First hole band in a continuum model of twisted bilayer WSe₂ at 3°, with a 40 meV bias

Take a moiré period of 6.3 nm and a mass of 0.43 mₑ, rounded so that a wave p = (h, j), in reciprocal vectors 60° apart, costs 118|p|² = 118(h² + hj + j²) meV. Summing over g = (1, 0), (−1, 1), (0, −1), and with illustrative couplings, one valley's holes see −16 Σ cos(g·r + 145°) + 20 in layer 1 and −16 Σ cos(g·r − 145°) − 20 in layer 2. Tunnelling out of layer 2 multiplies by −24 Σ exp(iq·r), over q = (−1/3, −1/3), (2/3, −1/3), (−1/3, 2/3). Bloch vector k has p = k + G + K in layer 1 and k + G − K in layer 2, with K = (1/3, 1/3). G is any reciprocal vector. With bands E₁(k) ≤ E₂(k) ≤ …, bound the first one's width W and the gap Δ = min E₂ − max E₁, and test whether the band is topological.

Bounds not marked as approximate are rounded outwards (lower ones down, upper ones up), scaled squared distances up and margins down. Percentages and bounds on W and Δ come from the printed numbers.

The potential is at least −63.6 and the tunnelling at most 72 in norm, so H ≥ 118|p|² − 135.6. Using that on the waves beyond a cutoff, in the Schur complement, gives a lower matrix to set against Ritz's. At Γ and ±K, combine each wave with its turns by 120°, which takes (1, 0) to (−1, 1), and by 240°, weighted by 1, ωᵐ and ω²ᵐ, with ω = exp(2πi/3). H conserves this rotation index m, and the waves with |p|² ≤ 1/3 give these small matrices:

k | m | layer: diagonal entry | size of coupling | lowest level ≤ | with more waves
Γ | 0 | 1: 118/3 + 20 − 16 cos 145° ≈ 72.44; 2: 118/3 − 20 − 16 cos 145° ≈ 32.44 | 48 | 0.5 | [−0.9, −0.8]
Γ | 1 | 1: 118/3 + 20 − 16 cos 265° ≈ 60.73; 2: 118/3 − 20 − 16 cos 265° ≈ 20.73 | 24 | 9.5 | [5.2, 5.3]
Γ | 2 | 1: 118/3 + 20 − 16 cos 25° ≈ 44.83; 2: 118/3 − 20 − 16 cos 25° ≈ 4.83 | 24 | −6.4 | [−8.3, −8.2]
K | 0 | 1: 118/3 + 20 − 16 cos 145° ≈ 72.44; 2: −20 | 24√3 | −35.9 | [−37.2, −37.1]
K | 1 | 1: 118/3 + 20 − 16 cos 25° ≈ 44.83 | – | 44.9 | [29.0, 29.1]
K | 2 | 1: 118/3 + 20 − 16 cos 265° ≈ 60.73 | – | 60.8 | [39.2, 39.3]
−K | 0 | 1: 20; 2: 118/3 − 20 − 16 cos 145° ≈ 32.44 | 24√3 | −15.8 | [−17.4, −17.3]
−K | 1 | 2: 118/3 − 20 − 16 cos 25° ≈ 4.83 | – | 4.9 | [−4.1, −4.0]
−K | 2 | 2: 118/3 − 20 − 16 cos 265° ≈ 20.73 | – | 20.8 | [11.0, 11.1]

In the whole zone |k| ≤ 1/√3, and one lower matrix serves for all levels below 31 if the omitted waves lie higher:

waves | omitted waves at least | upper − lower for E₁ and E₂ at the corners
24 | 118(√(13/3) − 1/√3)² − 135.6 ≈ 131 | up to about 0.25
42 | 118(√(19/3) − 1/√3)² − 135.6 ≈ 308 | up to about 0.011

The rotations and a mirror with complex conjugation leave 1/6 of the zone, a triangle with corners Γ = (0, 0), K′ = (2/3, −1/3) and K = (1/3, 1/3) (K′ is equivalent to −K). Cut it into cells, and let μ ≤ E₁ be the lower matrix's least eigenvalue. For any point c, μ − 118|k − c|² is concave in k, so its least value at the corners bounds the whole cell. With rounded entries, four triangles give E₁ ≥ −38.1:

corners | μ there | c | 118 × squared distance to c | least difference
Γ, (1/3, −1/6), (1/6, 1/6) | −8.3, −17.1, −28.5 | (1/6, 1/6) | 9.9, 9.9, 0 | −28.5
(1/6, 1/6), (1/3, −1/6), K | −28.5, −17.1, −37.2 | (0.33, 0.25) | 5.6, 20.4, 0.9 | −38.1
(1/3, −1/6), (1/2, 0), K | −17.1, −29.2, −37.2 | (0.33, 0.25) | 20.4, 5.8, 0.9 | −38.1
(1/3, −1/6), K′, (1/2, 0) | −17.1, −17.4, −29.2 | (1/2, 0) | 9.9, 9.9, 0 | −29.2

From above, freeze each cell's lowest state at its centre. Its energy is convex in k, so the corners prove E₁ ≤ −3.7:

corners | frozen state's energy there
Γ, (1/6, −1/12), (1/6, 1/6) | −3.7, −10.3, −26.7
(1/6, −1/12), (1/3, −1/6), (1/6, 1/6) | −10.6, −13.5, −26.2
(1/6, 1/6), (1/3, −1/6), K | −28.2, −10.8, −35.9
(1/3, −1/6), K′, K | −13.1, −6.1, −31.9

E₂ is bounded from below like E₁, after adding to the lower matrix a large multiple of the projector on the centre's lowest state, which has rank one. Conversely, E₁ ≤ −37.140 at K, E₁ ≥ −8.236 at Γ and E₂ ≤ −7.391 at about (0.355, −0.178), found by the bisection below, so Δ ≤ 0.845 and W ≥ 28.904. The slack is the distance to that, as a share of it. Now bisect the worst cell repeatedly, each half keeping its parent's bound if that is better. Here the corner values and distances aren't rounded.

triangles, at most | min E₁ ≥ | max E₁ ≤ | min E₂ ≥ | W ≤ | slack | time
4 | −37.9 | −3.7 | −11.5 | 34.2 | 18% | 0.1 s
16 | −37.144 | −8.213 | −9.477 | 28.931 | 0.093% | 0.6 s
64 | −37.144 | −8.213 | −7.484 | 28.931 | 0.093% | 1.3 s
256 | −37.144 | −8.213 | −7.393 | 28.931 | 0.093% | 4.3 s

So 28.904 ≤ W ≤ 28.931 and 0.820 ≤ Δ ≤ 0.845 meV. The band is isolated, with Δ/W ≥ 0.028, and has m = 2, 0 and 0 at Γ, K and −K. Up to sign, their sum is the Chern number modulo 3, so it isn't zero.

As the tunnelling varies from its 24 meV, these are the lowest state's m and the least margin by which it lies below the next:

tunnelling | Γ | K | −K
2 | 2, by 17 | 0, by 66 | 1, by 13
5 | 2, by 17 | 0, by 65 | 1, by 10
12 | 2, by 16 | 0, by 65 | 1, by 2.1
30 | 2, by 0.72 | 0, by 66 | 0, by 20

So bands 1 and 2 touch at −K between 12 and 30.